A particle in a polyiamond of 31 triangles

·· ·· ▲A ▼B ▲C ▼D ▲E ·· ··
▼F ▲G ▼H ▲I ▼J ▲K ▼L ▲M ··
▲N ▼O ▲P ▼Q ▲R ▼S ▲T ▼U ··
·· ▲V ▼W ▲X ▼Y ▲Z ▼a ▲b ▼c
▲d ▼e ·· ·· ·· ·· ·· ·· ··

These equilateral triangles of side 1 are joined along their common edges. Bound the lowest eigenvalue λ₁ of the continuum −∇² with hard walls. Which corners limit the accuracy?

Bounds are rounded outwards (lower ones down, upper ones up), and the tabulated levels μ are rounded down. Gaps come from the printed bounds.

The area is 31√3/4, so Faber–Krahn gives λ₁ ≥ 1.353. Along the three lattice directions, chord lengths ℓ are at most (5, 4, 4) in I, J and Q; (4, 4, 4) in K, R, S and Y; (5, 4, 3) in C, P and W. Each chord costs at least π²/ℓ², |∇ψ|² is 2/3 of the three squared derivatives' sum, and no triangle, listed or not, has a smaller Σ1/ℓ² than the first, so λ₁ ≥ (2π²/3)(1/25 + 1/16 + 1/16) ≥ 1.085.

Crouzeix–Raviart functions are linear on each triangle and match only at edge midpoints. Their lowest level μ obeys μu = 16u − 4s, where s sums u over the other edges of an edge's two triangles. By Collatz–Wielandt, the largest s/u for any positive u on the 37 inner edges bounds μ from below:

edge | u | s | s/u ≤
AB | 19 | 39 + 30 = 69 | 3.632
AH | 39 | 19 + 50 + 71 = 140 | 3.590
BC | 30 | 19 + 30 + 60 = 109 | 3.634
CD | 30 | 30 + 60 + 17 = 107 | 3.567
CJ | 60 | 30 + 30 + 81 + 76 = 217 | 3.617
DE | 17 | 30 + 29 = 59 | 3.471
EL | 29 | 17 + 58 + 29 = 104 | 3.587
FG | 26 | 50 + 44 = 94 | 3.616
GH | 50 | 39 + 26 + 44 + 71 = 180 | 3.600
GO | 44 | 26 + 50 + 28 + 56 = 160 | 3.637
HI | 71 | 39 + 50 + 81 + 87 = 257 | 3.620
IJ | 81 | 60 + 71 + 87 + 76 = 294 | 3.630
IQ | 87 | 71 + 81 + 78 + 86 = 316 | 3.633
JK | 76 | 60 + 81 + 58 + 77 = 276 | 3.632
KL | 58 | 29 + 76 + 77 + 29 = 211 | 3.638
KS | 77 | 76 + 58 + 81 + 65 = 280 | 3.637
LM | 29 | 29 + 58 + 18 = 105 | 3.621
MU | 18 | 29 + 35 = 64 | 3.556
NO | 28 | 44 + 56 = 100 | 3.572
OP | 56 | 44 + 28 + 78 + 53 = 203 | 3.625
PQ | 78 | 87 + 56 + 53 + 86 = 282 | 3.616
PW | 53 | 56 + 78 + 26 + 32 = 192 | 3.623
QR | 86 | 87 + 78 + 81 + 66 = 312 | 3.628
RS | 81 | 77 + 86 + 66 + 65 = 294 | 3.630
RY | 66 | 86 + 81 + 37 + 36 = 240 | 3.637
ST | 65 | 77 + 81 + 35 + 41 = 234 | 3.600
TU | 35 | 18 + 65 + 41 = 124 | 3.543
Ta | 41 | 65 + 35 + 27 + 21 = 148 | 3.610
VW | 26 | 53 + 8 + 32 = 93 | 3.577
Ve | 8 | 26 + 3 = 29 | 3.625
WX | 32 | 53 + 26 + 37 = 116 | 3.625
XY | 37 | 66 + 32 + 36 = 134 | 3.622
YZ | 36 | 66 + 37 + 27 = 130 | 3.612
Za | 27 | 41 + 36 + 21 = 98 | 3.630
ab | 21 | 41 + 27 + 6 = 74 | 3.524
bc | 6 | 21 | 3.500
de | 3 | 8 | 2.667

So μ ≥ 16 − 4×211/58 = 42/29, from KL. Liu's bound 1/λ₁ ≤ 1/μ + (0.1893h)² allows for what such functions miss on triangles of side h. With h = 1 it gives λ₁ ≥ 1.376. From above, take a continuous piecewise linear ψ with these values on the lattice with h = 1/2, where dots lie on the wall:

             ·   ·   ·   ·   ·
           ·   5   7   7   5   ·
 ·   ·   ·   7  12  14  12   7   ·
   ·   3   8  14  18  18  14   7   ·
     ·   7  13  18  20  18  12   5   ·
   ·   3   8  15  18  18  14   7   ·
 ·   ·   ·   8  13  14  12   8   ·   ·   ·
       ·   3   6   7   7   6   3   0   ·
     ·   1   ·   ·   ·   ·   ·   ·   ·
   ·   0   ·
 ·   ·   ·

With Σψ² = 5344 and Σψψ′ = 14352 over neighbouring pairs, λ₁ ≤ 32(16032 − 14352)/(16032 + 14352) ≤ 1.770. On finer meshes, the same two methods give:

h | edges | μ | lower | upper | gap/upper | time
1/2 | 167 | 1.6149 | 1.591 | 1.761 | 9.7% | 10 ms
1/4 | 706 | 1.6506 | 1.644 | 1.702 | 3.4% | 30 ms
1/8 | 2900 | 1.664 | 1.662 | 1.683 | 1.2% | 70 ms
1/16 | 11752 | 1.6691 | 1.6687 | 1.6765 | 0.47% | 0.9 s (also bounding λ₂ to λ₅)

The finest mesh also proves λ₂ ≥ ρ = 4.05. For a normalized trial state u of energy Λ < ρ and a field σ with div σ = −Λu, let η² = ∫|σ − ∇u|². Lehmann–Goerisch gives 1/λ₁ ≤ 1/Λ + ρη²/(Λ²(ρ − Λ)).

degree | triangles | η² | lower | upper Λ | gap/upper | time
2 | 124 | 0.0133 | 1.659 | 1.6822 | 1.4% | 30 ms
4 | 124 | 0.00324 | 1.6690 | 1.6746 | 0.33% | 40 ms
2 | 232, graded | 0.0020 | 1.6709 | 1.6744 | 0.21% | 30 ms
4 | 340, graded | 1.55×10⁻⁵ | 1.672559 | 1.672586 | 0.0016% | 80 ms

At a corner of angle θ, ψ grows as r to the power 180°/θ. With degree 4 and no grading, the small triangles that touch singular corners hold these shares of η²:

corner shared by | angle | exponent | share
NOPVW | 300° | 3/5 | 56.4%
TUabc | 300° | 3/5 | 28.5%
AFGH | 240° | 3/4 | 8.1%
FGNO | 240° | 3/4 | 4.4%
VWXe | 240° | 3/4 | 2.1%
the other five together | – | – | 0.2%

The rest of the mesh holds 0.3%.